CO¹³⁺ at a bond length of 0.3: bounding the mean distance from the nucleus of charge 6 from both sides by a moment bootstrap

An electron moves around two fixed nuclei on the z axis: A, of charge 8, at z = −0.15, and B, of charge 6, at z = 0.15. Its distances are a from A and b from B. E is the ground-state energy. In atomic units, without the constant Coulomb energy between A and B,
  H = −∇²/2 + V, with V = −8/a − 6/b.
Take it as known from a trial state that E ≤ −54.2725. The trial state's other means are not bounds, however. The task is to bound the mean distance from the nucleus of charge 6 in the exact state, without a basis set.

The configurations are |a − b| ≤ 0.3 ≤ a + b. Let c = (a² + b² − 0.09)/(2ab), the cosine of the angle between the directions to A and B. The lowest state is unique and has no nodes, so it is a function of a and b. With Δ = ∇²,
  |∇a|² = 1, |∇b|² = 1, ∇a·∇b = c, Δa = 2/a, Δb = 2/b.
The quantity to bound is the mean of O = b. In the trial state, which comes from a large variational calculation, this mean is about 0.283 (computed).

Let ψ be the lowest state, ⟨X⟩ the mean of X with weight |ψ|², and g = ∇ ln ψ. For any function f, ⟨f(H − E)⟩ = 0, which after integrating by parts reads
  ⟨f|g|²/2 + f(V − E) − Δf/4⟩ = 0.
For any vector field Y, integrating by parts gives
  ⟨Y·g + div Y/2⟩ = 0,
where div(h∇v) = ∇h·∇v + hΔv. Here Y and ∇f must stay bounded near the charges, have no jumps, and grow at most like a power, so that no boundary term is left. The bootstrap keeps a few of these identities, forgets that they come from a wave function, and allows any probability distribution of the configuration and of g that satisfies them. The bound is the most extreme mean of any allowed distribution. An identity that this distribution already satisfies can't improve it alone. One that it violates may not either, if other distributions tie with it. To prove a bound, add the identities with multipliers, so that f and Y become sums. Completing the square in g gives
  ⟨f(V − E) − Δf/4 + div Y/2 − |Y|²/(2f)⟩ ≤ 0, provided that f ≥ 0.
As f ≥ 0, this stays true with E raised to −54.2725. Call the function in these brackets U. Then if O + U ≥ C everywhere, ⟨O⟩ ≥ C, and if O − U ≤ C everywhere, ⟨O⟩ ≤ C. “Proved” means that this was verified rigorously for all configurations by Bernstein subdivision. Proved bounds are rounded outwards. Limits are for ε → 0⁺, and a vanishing probability can still add to a mean that is large there. The distributions are rounded, so they meet even the kept identities only to within about 3% of their terms.

Each round scans a list of 27 simple identities for single additions, taking each f with its matching Y. It also looks for groups, by adding all the identities up to some degree and, if they gain, dropping the least useful in turn. It sets aside additions that gain too little, are numerically doubtful, or would bring more than 6 new identities or 14 in all. Of the rest it keeps the one with the largest estimate of ln(old gap/new gap)/(n + 1), even if another has a better bound. Here n is the number of identities added, and the gap is to the trial state's mean of O. Any other additions shown are picked afterwards, and only if their bounds are worse and don't nearly tie. The tests on the distributions also come afterwards, and play no part in the choice.

First the lower bound. Start with (1), (2) and (3):
  (1) f = 1: ⟨|g|²⟩/2 − 8⟨1/a⟩ − 6⟨1/b⟩ − E = 0.
  (2) Y = ∇a: ⟨∇a·g⟩ + ⟨1/a⟩ = 0.
  (3) Y = ∇b: ⟨∇b·g⟩ + ⟨1/b⟩ = 0.
With f = 0.0002 and Y = 0.002∇a + 0.003∇b, ⟨O⟩ ≥ 0.03 is proved.

Round 1. Some of the candidate identities:
  (4) f = a: ⟨a|g|²⟩/2 − ⟨1/a⟩/2 − 8 − 6⟨a/b⟩ − E⟨a⟩ = 0.
  (5) Y = a∇b: ⟨a∇b·g⟩ + ⟨a/b⟩ + ⟨c⟩/2 = 0.
  (6) f = b: ⟨b|g|²⟩/2 − ⟨1/b⟩/2 − 6 − 8⟨b/a⟩ − E⟨b⟩ = 0.
  (7) Y = b∇a: ⟨b∇a·g⟩ + ⟨b/a⟩ + ⟨c⟩/2 = 0.
  (8) Y = b∇b: ⟨b∇b·g⟩ + 3/2 = 0.
  (9) f = ab: ⟨ab|g|²⟩/2 − ⟨a/b⟩/2 − ⟨b/a⟩/2 − 6⟨a⟩ − 8⟨b⟩ − ⟨c⟩/2 − E⟨ab⟩ = 0.
  (10) Y = ab∇a: ⟨ab∇a·g⟩ + 3⟨b⟩/2 + ⟨ac⟩/2 = 0.
  (11) Y = ab∇b: ⟨ab∇b·g⟩ + 3⟨a⟩/2 + ⟨bc⟩/2 = 0.
Adding identities to those kept so far would give (computed):
  (4) and (5): ⟨O⟩ ≥ 0.188
  (6), (7) and (8): ⟨O⟩ ≥ 0.133
  (9), (10) and (11): ⟨O⟩ ≥ 0.080
Keep (4) and (5). Leaving one of them out would give, for example (computed):
  (4) alone: ⟨O⟩ ≥ 0.075
With f = 0.001 + 0.02a and Y = 0.025∇a + (0.003 + 0.17a)∇b, ⟨O⟩ ≥ 0.187 is proved.
The allowed distribution with the smallest ⟨O⟩ is about this one (computed), which no wave function has:
  probability 0.51 at a = 0.077, b = 0.265 (on the side of A), with g = −9.84∇a − 6.33∇b
  probability 0.31 at a = 0.398, b = 0.098 (on the axis, on the side of B), with g = −2.79∇a − 7.89∇b
  probability 0.18 at a = 0.295, b = 0.125 (on the side of B), with g = −3.62∇a − 7.7∇b

Round 2. Some of the candidate identities, tested on this distribution with E = −54.2725:
  (7) as above.
    Here the left side is −1.48 + 1.91 + 0.08 ≈ 0.51.
  (8) as above.
    Here the left side is −0.92 + 1.50 ≈ 0.58.
  (9) as above.
    Here the left side is 1.45 − 0.92 − 0.95 − 1.29 − 1.50 − 0.08 + 1.58 ≈ −1.71.
  (10) as above.
    Here the left side is −0.242 + 0.282 + 0.060 ≈ 0.100.
  (11) as above.
    Here the left side is −0.215 + 0.324 − 0.006 ≈ 0.103.
Adding identities to those kept so far would give (computed):
  (7) and (8): ⟨O⟩ ≥ 0.225
  (8): ⟨O⟩ ≥ 0.198
  (7): ⟨O⟩ ≥ 0.212
  (9), (10) and (11): no gain (meaning under about 1% of what is left to gain)
Keep (7) and (8). With f = 0.0092 + 0.016a and Y = (0.025 + 0.21b)∇a + (0.061 + 0.12a − 0.1b)∇b, ⟨O⟩ ≥ 0.223 is proved.
The allowed distribution with the smallest ⟨O⟩ is about this one (computed), which no wave function has:
  probability 0.325 at a = 0.413, b = 0.113 (on the axis, on the side of B), with g = −3.08∇a − 6.28∇b
  probability 0.3 at a = 0.103, b = 0.319 (on the side of A), with g = −8.48∇a − 3.82∇b
  probability 0.15 at a = 0.2, b = 0.1 (between A and B, on the side of B), with g = −3.71∇a − 6.05∇b
  probability 0.14 at a = 0.065, b = 0.235 (between A and B, on the side of A), with g = −7.26∇a − 4.42∇b
  probability 0.085 at a = 0.23, b = 0.53 (on the axis, on the side of A), with g = −10.6∇a − 2.8∇b

Round 3. Some of the candidate identities, tested on this distribution with E = −54.2725:
  (12) f = a²: ⟨a²|g|²⟩/2 − 3/2 − 6⟨a²/b⟩ − 8⟨a⟩ − E⟨a²⟩ = 0.
    Here the left side is 3.02 − 1.50 − 3.43 − 1.79 + 3.78 ≈ 0.08.
  (13) Y = a²∇a: ⟨a²∇a·g⟩ + 2⟨a⟩ = 0.
    Here the left side is −0.598 + 0.448 ≈ −0.150.
  (14) Y = a²∇b: ⟨a²∇b·g⟩ + ⟨a²/b⟩ + ⟨ac⟩ = 0.
    Here the left side is −0.613 + 0.572 + 0.125 ≈ 0.084.
  (9) as above.
    Here the left side is 2.15 − 0.83 − 0.90 − 1.34 − 1.80 − 0.11 + 2.20 ≈ −0.63.
  (10) as above.
    Here the left side is −0.376 + 0.338 + 0.063 ≈ 0.025.
  (11) as above.
    Here the left side is −0.348 + 0.336 + 0.033 ≈ 0.021.
  (6) as above.
    Here the left side is 11.0 − 3.0 − 6.0 − 14.4 + 12.2 ≈ −0.2.
  (15) Y = a∇a: ⟨a∇a·g⟩ + 3/2 = 0.
    Here the left side is −1.78 + 1.50 ≈ −0.28.
  (16) f = ab²: ⟨ab²|g|²⟩/2 − 3⟨a⟩/2 − ⟨b²/a⟩/2 − 6⟨ab⟩ − 8⟨b²⟩ − ⟨bc⟩ − E⟨ab²⟩ = 0.
    Here the left side is 0.742 − 0.336 − 0.268 − 0.243 − 0.542 − 0.066 + 0.605 ≈ −0.108.
  (17) Y = ab²∇a: ⟨ab²∇a·g⟩ + 3⟨b²⟩/2 + ⟨abc⟩ = 0.
    Here the left side is −0.121 + 0.102 + 0.024 ≈ 0.005.
  (18) Y = ab²∇b: ⟨ab²∇b·g⟩ + 2⟨ab⟩ + ⟨b²c⟩/2 = 0.
    Here the left side is −0.110 + 0.081 + 0.015 ≈ −0.014.
Adding identities to those kept so far would give (computed):
  (12), (13) and (14): ⟨O⟩ ≥ 0.246
  (9), (10) and (11): no gain
  (6): ⟨O⟩ ≥ 0.226
  (15): ⟨O⟩ ≥ 0.230
  (16), (17) and (18): ⟨O⟩ ≥ 0.234
Keep (12), (13) and (14). Leaving one of them out would give, for example (computed):
  (12) and (13) alone: ⟨O⟩ ≥ 0.226
With f = 0.0166 − 0.002a + 0.09a² and Y = (0.106 + 0.087b − 0.01a²)∇a + (0.039 + 0.1a − 0.03b + 0.9a²)∇b, ⟨O⟩ ≥ 0.245 is proved.
The allowed distribution with the smallest ⟨O⟩ is about this one (computed), which no wave function has:
  probability 0.465 at a = 0.104, b = 0.273 (on the side of A), with g = −7.47∇a − 2.93∇b
  probability 0.4 at a = 0.305, b = 0.112 (on the side of B), with g = −4.71∇a − 6.15∇b
  probability 0.091 at a = 0.36, b = 0.66 (on the axis, on the side of A), with g = −5.89∇a − 6.24∇b
  probability 0.044 at a = 0.033, b = 0.333 (on the axis, on the side of A), with g = −8.11∇a − 2∇b

Round 4. Some of the candidate identities, tested on this distribution with E = −54.2725:
  (11) as above.
    Here the left side is −0.396 + 0.307 + 0.037 ≈ −0.052.
  (15) as above.
    Here the left side is −1.51 + 1.50 ≈ −0.01.
  (9) as above.
    Here the left side is 2.52 − 0.66 − 0.99 − 1.23 − 1.97 − 0.09 + 2.66 ≈ 0.24.
  (10) as above.
    Here the left side is −0.446 + 0.370 + 0.029 ≈ −0.047.
  (6) as above.
    Here the left side is 10.7 − 2.8 − 6.0 − 15.8 + 13.4 ≈ −0.5.
Adding identities to those kept so far would give (computed):
  (11): ⟨O⟩ ≥ 0.250
  (15): ⟨O⟩ ≥ 0.248
  (9), (10) and (11): ⟨O⟩ ≥ 0.265
  (6): ⟨O⟩ ≥ 0.252
Keep (9), (10) and (11). Leaving one of them out would give, for example (computed):
  (9) and (10) alone: ⟨O⟩ ≥ 0.258
  (9) and (11) alone: ⟨O⟩ ≥ 0.264
With f = 0.02362 + 0.0131a + 0.073a² − 0.067ab and Y = (0.1453 + 0.134b − 0.06a² − 0.2ab)∇a + (0.0553 + 0.23a − 0.03b + 0.8a² − 0.6ab)∇b, ⟨O⟩ ≥ 0.264 is proved.

Now the upper bound. Start with (1), (2) and (3).
No bound is found with these alone, so the search first adds (6), (7) and (8).
With f = 0.00028 + 0.03936b and Y = (0.33b − 0.0019)∇a + (0.029 − 0.031b)∇b, ⟨O⟩ ≤ 0.305 is proved.
The allowed distribution with the largest ⟨O⟩ is about this one (computed), which no wave function has:
  probability 0.456 at a = 0.294, b = 0.367 (on the side of A), with g = −8.1∇a − 1.2∇b
  probability 0.32 at a = 0.4, b = 0.1 (on the axis, on the side of B), with g = −7.38∇a − 6.14∇b
  probability 0.2 at a = 0.031, b = 0.269 (between A and B, on the side of A), with g = −7.99∇a − 1.9∇b
  probability 0.024 at a = 0.2795, b = 0.0205 (between A and B, on the side of B), with g = −4.5∇a − 26.1∇b
  probability 0.05ε at a = 1/ε + 0.3, b = 1/ε (far away, on the axis, on the side of B), with g = −8.38∇a + 0.79∇b

Round 1. Some of the candidate identities, tested on this distribution with E = −54.2725:
  (19) f = b²: ⟨b²|g|²⟩/2 − 3/2 − 8⟨b²/a⟩ − 6⟨b⟩ − E⟨b²⟩ = 0.
    Here the left side tends to +∞.
  (20) Y = b²∇b: ⟨b²∇b·g⟩ + 2⟨b⟩ = 0.
    Here the left side tends to −∞.
  (4) as above.
    Here the left side is 20.1 − 4.4 − 8.0 − 12.0 + 17.6 ≈ 13.3.
  (15) as above.
    Here the left side is −3.19 + 1.50 ≈ −1.69.
  (5) as above.
    Here the left side is −3.04 + 2.00 + 0.19 ≈ −0.85.
  (21) Y = b²∇a: ⟨b²∇a·g⟩ + ⟨b²/a⟩ + ⟨bc⟩ = 0.
    Here the left side tends to −∞.
  (12) as above.
    Here the left side tends to +∞.
  (13) as above.
    Here the left side tends to −∞.
  (14) as above.
    Here the left side tends to −∞.
Adding identities to those kept so far would give (computed):
  (4), (5) and (15): ⟨O⟩ ≤ 0.2992
  (5): ⟨O⟩ ≤ 0.3026
  (15): ⟨O⟩ ≤ 0.3012
  (12), (13) and (14): ⟨O⟩ ≤ 0.2996
  (19), (20) and (21): ⟨O⟩ ≤ 0.2951
Keep (19), (20) and (21). Leaving one of them out would give, for example (computed):
  (19) and (20) alone: ⟨O⟩ ≤ 0.2964
  (19) and (21) alone: ⟨O⟩ ≤ 0.3014
With f = 0.0006 + 0.0322b + 0.023b² and Y = (0.0012 + 0.28b + 0.15b²)∇a + (0.0232 − 0.021b + 0.07b²)∇b, ⟨O⟩ ≤ 0.2955 is proved.
The allowed distribution with the largest ⟨O⟩ is about this one (computed), which no wave function has:
  probability 0.301 at a = 0.053, b = 0.247 (between A and B, on the side of A), with g = −7.99∇a − 2.2∇b
  probability 0.22 at a = 0.143, b = 0.443 (on the axis, on the side of A), with g = −7.98∇a − 1.4∇b
  probability 0.21 at a = 0.591, b = 0.316 (on the side of B), with g = −8.01∇a − 1.8∇b
  probability 0.18 at a = 0.34, b = 0.29 (on the side of B), with g = −8∇a − 1.9∇b
  probability 0.076 at a = 0.37, b = 0.07 (on the axis, on the side of B), with g = −7.26∇a − 7.44∇b
  probability 0.013 at a = 0.275, b = 0.025 (between A and B, on the side of B), with g = −5.84∇a − 16∇b

Round 2. Some of the candidate identities, tested on this distribution with E = −54.2725:
  (9) as above.
    Here the left side is 3.51 − 0.64 − 1.18 − 1.59 − 2.37 − 0.14 + 4.17 ≈ 1.76.
  (10) as above.
    Here the left side is −0.724 + 0.444 + 0.097 ≈ −0.183.
  (11) as above.
    Here the left side is −0.623 + 0.397 + 0.060 ≈ −0.166.
  (4) as above.
    Here the left side is 13.4 − 4.2 − 8.0 − 7.7 + 14.4 ≈ 7.9.
  (15) as above.
    Here the left side is −2.53 + 1.50 ≈ −1.03.
  (5) as above.
    Here the left side is −2.22 + 1.28 + 0.14 ≈ −0.80.
Adding identities to those kept so far would give (computed):
  (9), (10) and (11): ⟨O⟩ ≤ 0.2912
  (10): ⟨O⟩ ≤ 0.2945
  (4), (5) and (15): ⟨O⟩ ≤ 0.2921
  (15): ⟨O⟩ ≤ 0.2937
Keep (9), (10) and (11). Leaving one of them out would give, for example (computed):
  (9) and (10) alone: ⟨O⟩ ≤ 0.2939
  (9) and (11) alone: ⟨O⟩ ≤ 0.2945
With f = 0.00148 + 0.04536b − 0.0326ab + 0.034b² and Y = (0.0056 + 0.35b − 0.3ab + 0.33b²)∇a + (0.03053 + 0.025b − 0.07ab + 0.04b²)∇b, ⟨O⟩ ≤ 0.2915 is proved.
The allowed distribution with the largest ⟨O⟩ is about this one (computed), which no wave function has:
  probability 0.407 at a = 0.257, b = 0.346 (on the side of A), with g = −7.61∇a − 2.1∇b
  probability 0.27 at a = 0.08, b = 0.22 (between A and B, on the side of A), with g = −7.44∇a − 2.93∇b
  probability 0.16 at a = 0.146, b = 0.446 (on the axis, on the side of A), with g = −7.89∇a − 1.7∇b
  probability 0.11 at a = 0.39, b = 0.09 (on the axis, on the side of B), with g = −6.23∇a − 6.53∇b
  probability 0.029 at a = 0.02, b = 0.32 (on the axis, on the side of A), with g = −7.76∇a − 2.2∇b
  probability 0.024 at a = 0.25, b = 0.05 (between A and B, on the side of B), with g = −5.89∇a − 9.05∇b

Round 3. Some of the candidate identities, tested on this distribution with E = −54.2725:
  (15) as above.
    Here the left side is −1.77 + 1.50 ≈ −0.27.
  (14) as above.
    Here the left side is −0.410 + 0.309 + 0.096 ≈ −0.005.
  (4) as above.
    Here the left side is 9.0 − 3.9 − 8.0 − 6.3 + 10.8 ≈ 1.6.
  (5) as above.
    Here the left side is −1.35 + 1.05 + 0.11 ≈ −0.19.
  (13) as above.
    Here the left side is −0.484 + 0.398 ≈ −0.086.
Adding identities to those kept so far would give (computed):
  (14): no gain
  (4) and (15): ⟨O⟩ ≤ 0.2884
  (5): ⟨O⟩ ≤ 0.2907
  (13): ⟨O⟩ ≤ 0.2902
Keep (4) and (15). Leaving one of them out would give, for example (computed):
  (15) alone: ⟨O⟩ ≤ 0.2906
  (4) alone: ⟨O⟩ ≤ 0.2908
With f = 0.00607 − 0.013a + 0.04253b − 0.0376ab + 0.046b² and Y = (0.03968 − 0.09a + 0.29b − 0.44ab + 0.5b²)∇a + (0.0306 + 0.048b − 0.06ab + 0.03b²)∇b, ⟨O⟩ ≤ 0.2886 is proved.

Together, 0.264 ≤ ⟨O⟩ ≤ 0.2886.